The 4dσ level of ClC²²⁺ at R = 1.2 bohr

An electron in ℝ³ has H = −½Δ − 17/r_A − 6/r_B in atomic units, with A and B fixed 1.2 apart. In ξ = (r_A+r_B)/1.2 and η = (r_B−r_A)/1.2, 4dσ has axial angular momentum m = 0, one node in ξ and 2 nodes in η. We enclose the 4dσ eigenvalue E.

Bounds are rounded outwards (lower ones down, upper ones up). Gaps and percentages come from the printed numbers, unless stated otherwise.

At R = 0 the level is the 4d state of charge 23, at −529/32. 2sσ, 3pσ and 4dσ never cross, so at large R they end at −289/8 (n = 2 on A), −289/18 (n = 3 on A) and −289/32 (n = 4 on A), 4dσ with parabolic numbers n₁ = 1, n₂ = 2.

With E = −(25/18)p², 2r_Ar_B(H−E) splits into
X = −∂(ξ²−1)∂ + p²(ξ²−1) − 27.6ξ on ξ > 1 and Y = −∂(1−η²)∂ + p²(1−η²) − 13.2η on |η| < 1.
Let α be X's second eigenvalue, and β Y's third. Both grow with p, and they cancel at the p of 4dσ. So any p and λ with α ≥ λ ≥ −β prove E ≥ −(25/18)p², and the reverse inequalities prove the reverse.

For a lower bound take p = 3.35 and λ = −15.2, and put ν = 27.6/2p = 276/67 and x = 6.7(ξ−1). Expand in Laguerre functions, f = e^(−x/2) Σ cₖLₖ(x). X is the diagonal 13.4(k+1/2) − ν(ν−1) − 27.6, plus D†D with D = x d/dx + x/2 − 209/67. D†D is a sum of squares that link neighbouring k. Dropping the squares that reach k ≥ 4 can only lower X + 15.2. It leaves a diagonal tail ≥ 35.0 and this form, exact in the proof and rounded here:
−18.55c₀² − 5.150c₁² + 8.250c₂² + 21.65c₃² + (3.119c₀ + c₁)² + (2.119c₁ + 2c₂)² + (1.119c₂ + 3c₃)².
Gaussian elimination, here and below on the exact form, gives the pivots −8.82 (c₀), 1.45 (c₁), 1.07 (c₂), 20.1 (c₃). Each negative one counts an eigenvalue under λ, and with one negative pivot, α ≥ −15.2.

On series Σ (2l+1)uₗPₗ(η) of Legendre polynomials, Y − 15.2 has the form Σ [(2l+1)(l²+l−28.4)uₗ² + 13.2(l+1)(uₗ−uₗ₊₁)² + 11.2225(l+1)(l+2)(uₗ−uₗ₊₂)²/(2l+3)]. Dropping the squares that reach l ≥ 8 leaves a tail ≥ 43.6 and this symmetric 8×8 band matrix:
l | diagonal | to l+1 | to l+2 | pivot
0 | −7.718 | −13.2 | −7.482 | −7.72
1 | −26.13 | −26.4 | −13.47 | −3.56
2 | −19.28 | −39.6 | −19.24 | 40.0
3 | 16.01 | −52.8 | −24.94 | 63.4
4 | 93.05 | −66 | −30.61 | 48.9
5 | 224.0 | −79.2 | −36.26 | 68.0
6 | 379.0 | −92.4 | – | 103
7 | 542.7 | – | – | 266
With 2 negative pivots, β ≥ 15.2 and E ≥ −(25/18)(3.35)² ≥ −15.59.

For an upper bound keep every square, but set the coefficients with k ≥ 4 or l ≥ 8 to zero, which can only raise α and β. At p = 3.33, λ = −15.3 and ν = 460/111, X + 15.3 gives
−18.67c₀² − 5.350c₁² + 7.970c₂² + 21.29c₃² + (3.144c₀ + c₁)² + (2.144c₁ + 2c₂)² + (1.144c₂ + 3c₃)² + (0.1441c₃)²,
with pivots −8.78 (c₀), 1.37 (c₁), −0.115 (c₂), 133 (c₃), so α < −15.3. Y − 15.3 gives Σ [(2l+1)(l²+l−28.5)uₗ² + 13.2(l+1)(uₗ−uₗ₊₁)² + 11.0889(l+1)(l+2)(uₗ−uₗ₊₂)²/(2l+3)]:
l | diagonal | to l+1 | to l+2 | pivot
0 | −7.907 | −13.2 | −7.393 | −7.91
1 | −26.59 | −26.4 | −13.31 | −4.56
2 | −20.10 | −39.6 | −19.01 | 30.2
3 | 14.85 | −52.8 | −24.64 | 53.6
4 | 91.55 | −66 | −30.24 | 29.4
5 | 222.2 | −79.2 | −35.83 | −64.1
6 | 418.7 | −92.4 | – | 848
7 | 693.3 | – | – | 713
With 3 negative pivots, β < 15.3 and E < −15.40.

Keeping N Laguerre and L Legendre terms, and tuning p, gives these bounds on E. The spreads are the distances between the two bounds on α, and on β, at the true p.
N | L | α spread | β spread | lower | upper | gap/(−E) | time
0 | 0 | – | – | −54.2 | none | – | 5 ms
3 | 4 | 0.1 | 9 | −23.4 | −14.8 | 55% | 8 ms
3 | 6 | 0.1 | 0.6 | −15.93 | −15.44 | 3.2% | 9 ms
4 | 8 | 2×10⁻⁵ | 0.01 | −15.5324 | −15.5227 | 0.062% | 7 ms
4 | 10 | 2×10⁻⁵ | 7×10⁻⁵ | −15.523544 | −15.523483 | 0.00039% | 9 ms
5 | 12 | 8×10⁻⁸ | 1×10⁻⁷ | −15.52348995 | −15.52348981 | 9.0×10⁻⁷% | 10 ms
The first row, with no squares, solves 6p + 13.8/p − 190.44/p² = 34.8. With long cuts but one whole group of squares omitted, the bound is −27.1 without 13.2(1−η) (75% too low), −23.3 without p²(1−η²) (50% too low) and −18.5 without D†D (19% too low).

Uncertified, the eigenfunctions of X and Y for 4dσ have ⟨ξ⟩ = 1.526, ⟨ξ²⟩ = 2.539, ⟨η⟩ = −0.414 and ⟨η²⟩ = 0.450. So ⟨1/r_A⟩ = (5/3)(1.526 − 0.414)/(2.539 − 0.450) = 0.887, ⟨1/r_B⟩ = (5/3)(1.526 + 0.414)/(2.539 − 0.450) = 1.55. Their unrounded values give ⟨−½Δ⟩ = 8.85 and, by the virial theorem, dE/dR = 5.6.

Changing the number of η nodes from 2, cuts that reach a gap of 0.01% before rounding give:
level | ξ, η nodes | p | N | L | E
2sσ | 1, 0 | 5.4 | 3 | 9 | [−40.471, −40.466]
3pσ | 1, 1 | 3.9 | 4 | 10 | [−20.808, −20.806]
4dσ | 1, 2 | 3.3 | 4 | 9 | [−15.525, −15.523]
5fσ | 1, 3 | 3.1 | 4 | 10 | [−12.998, −12.996]
6gσ | 1, 4 | 2.6 | 5 | 10 | [−9.0715, −9.0711]